Adding strictly correlated electrons to 6 sites of a Lieb lattice

A finite lattice model has any number of electrons, at most one per site. The sites are A (0,0), B (1,0), C (2,0), D (3,0), E (4,0), F (0,1):

  A B C D E
  F

The gate-screened pair energy 120(1/r − 1/√(r² + 9)) is rounded to w = 82, 49, 27, 22, 12, 10, 6, 6 at squared distances r² = 1, 2, 4, 5, 9, 10, 16, 17. For 0 ≤ x ≤ 0.9 the mean occupations are ρ = A 0.4, B 0.7, C 0.75, D 0.55, E x, F 0.1 + x. A plan is a mixture of configurations (lists of occupied sites) with these means, and V(x) is the least mean repulsion of any plan.

The pair energies are
   B  C  D  E  F
A 82 27 12  6 82
B    82 27 12 49
C       82 27 22
D          82 10
E              6

Lower bounds. For a potential u on the sites, let c be the least of repulsion minus summed u over the 64 configurations. Averaging over a plan gives V(x) ≥ c + Σ u_i ρ_i(x), a line of slope u_E + u_F. Each u below is optimal at the stated x, and a configuration that attains c is in brackets.
1. At x = 0, u = (94, 155, 155, 100, 39, 59) has c = 121 − 349 = −228 (ABD) and Σuρ = 323.25 + 98x, so V ≥ 95.25 + 98x.
2. At x = 0.9, u = (182, 210, 198, 186, 121, 147) has c = 368 − 846 = −478 (ABDEF) and Σuρ = 485.3 + 268x, so V ≥ 7.3 + 268x.
3. Lines 1 and 2 cross at x ≈ 0.52, where u = (149, 177, 177, 165, 100, 114) has c = 221 − 591 = −370 (ABDE) and Σuρ = 418.4 + 214x, so V ≥ 48.4 + 214x.
4. Lines 1 and 3 cross at x ≈ 0.40, where u = (112, 173, 173, 106, 45, 77) has c = 121 − 391 = −270 (ABD) and Σuρ = 361.65 + 122x, so V ≥ 91.65 + 122x.
5. Lines 2 and 3 cross at x ≈ 0.76, where u = (155, 183, 198, 186, 121, 120) has c = 221 − 645 = −424 (ABDE) and Σuρ = 452.9 + 241x, so V ≥ 28.9 + 241x.
6. Lines 1 and 4 cross at x = 0.15, where u = (106, 167, 167, 100, 39, 71) has c = 121 − 373 = −252 (ABD) and Σuρ = 346.65 + 110x, so V ≥ 94.65 + 110x.
7. Lines 3 and 4 cross at x ≈ 0.47, where u = (112, 173, 173, 161, 100, 77) has c = 221 − 546 = −325 (ABDE) and Σuρ = 391.9 + 177x, so V ≥ 66.9 + 177x.
8. Lines 3 and 5 cross at x ≈ 0.72, where u = (149, 177, 192, 180, 115, 114) has c = 221 − 621 = −400 (ABDE) and Σuρ = 437.9 + 229x, so V ≥ 37.9 + 229x.

Upper bounds. At both ends, and wherever the highest line changes, a plan attains it:
x = 0: 0.45 BC + 0.3 ACD + 0.1 ABD + 0.1 BDF + 0.05 BD costs 0.45·82 + 0.3·121 + 0.1·121 + 0.1·86 + 0.05·27 = 95.25.
Lines 1 and 6, x = 0.6/12 = 0.05: 0.4 BC + 0.3 ACD + 0.15 BDF + 0.1 ABD + 0.05 BCE costs 0.4·82 + 0.3·121 + 0.15·86 + 0.1·121 + 0.05·121 = 100.15.
Lines 6 and 4, x = 3/12 = 0.25: 0.3 ACD + 0.25 BCE + 0.2 BCF + 0.15 BDF + 0.1 ABD costs 0.3·121 + 0.25·121 + 0.2·153 + 0.15·86 + 0.1·121 = 122.15.
Lines 4 and 7, x = 24.75/55 = 0.45: 0.4 BCEF + 0.3 ACD + 0.15 BDF + 0.1 ABD + 0.05 BCE costs 0.4·198 + 0.3·121 + 0.15·86 + 0.1·121 + 0.05·121 = 146.55.
Lines 7 and 3, x = 18.5/37 = 0.5: 0.45 BCEF + 0.3 ACD + 0.1 ABD + 0.1 BDF + 0.05 BDEF costs 0.45·198 + 0.3·121 + 0.1·121 + 0.1·86 + 0.05·186 = 155.4.
Lines 3 and 8, x = 10.5/15 = 0.7: 0.45 BCEF + 0.2 ACDF + 0.15 BDEF + 0.1 ABDE + 0.1 ACD costs 0.45·198 + 0.2·235 + 0.15·186 + 0.1·221 + 0.1·121 = 198.2.
Lines 8 and 5, x = 9/12 = 0.75: 0.45 BCEF + 0.25 ACDF + 0.15 BDEF + 0.1 ABDE + 0.05 ACDE costs 0.45·198 + 0.25·235 + 0.15·186 + 0.1·221 + 0.05·236 = 209.65.
Lines 5 and 2, x = 21.6/27 = 0.8: 0.45 BCEF + 0.2 ACDF + 0.15 BDEF + 0.1 ABDE + 0.1 ACDEF costs 0.45·198 + 0.2·235 + 0.15·186 + 0.1·221 + 0.1·356 = 221.7.
x = 0.9: 0.45 BCEF + 0.2 ACDEF + 0.15 BDEF + 0.1 ABDEF + 0.1 ACDF costs 0.45·198 + 0.2·356 + 0.15·186 + 0.1·368 + 0.1·235 = 248.5.
Mixing neighbouring plans attains it in between, so V is exact throughout. Its greatest sag below its end-to-end chord is 25.33, and relative to that the largest gap was 52% with 2 lines, 24% with 3, 4.7% with 4 or 5, 4.4% with 6 and 1.3% with 7.

At a kink two potentials are optimal, so their difference stops a combination of counts n from fluctuating:
x | slope | in every optimal plan
0.05 | 98 → 110 | n(ABCF) = 2
0.25 | 110 → 122 | n(ABCDEF) = 3
0.45 | 122 → 177 | n(DE) = 1
0.5 | 177 → 214 | 37n(AF) + 4n(BCD) = 45
0.7 | 214 → 229 | n(CDE) = 2
0.75 | 229 → 241 | n(ABCDEF) = 4
0.8 | 241 → 268 | n(ABF) = 2
For any bias b between 122 and 177, V(x) − bx is least at x = 0.45. Of the slope's overall rise of 170, the kinks where the total number is sharp carry 12 at x = 0.25 (three electrons) and 12 at x = 0.75 (four electrons).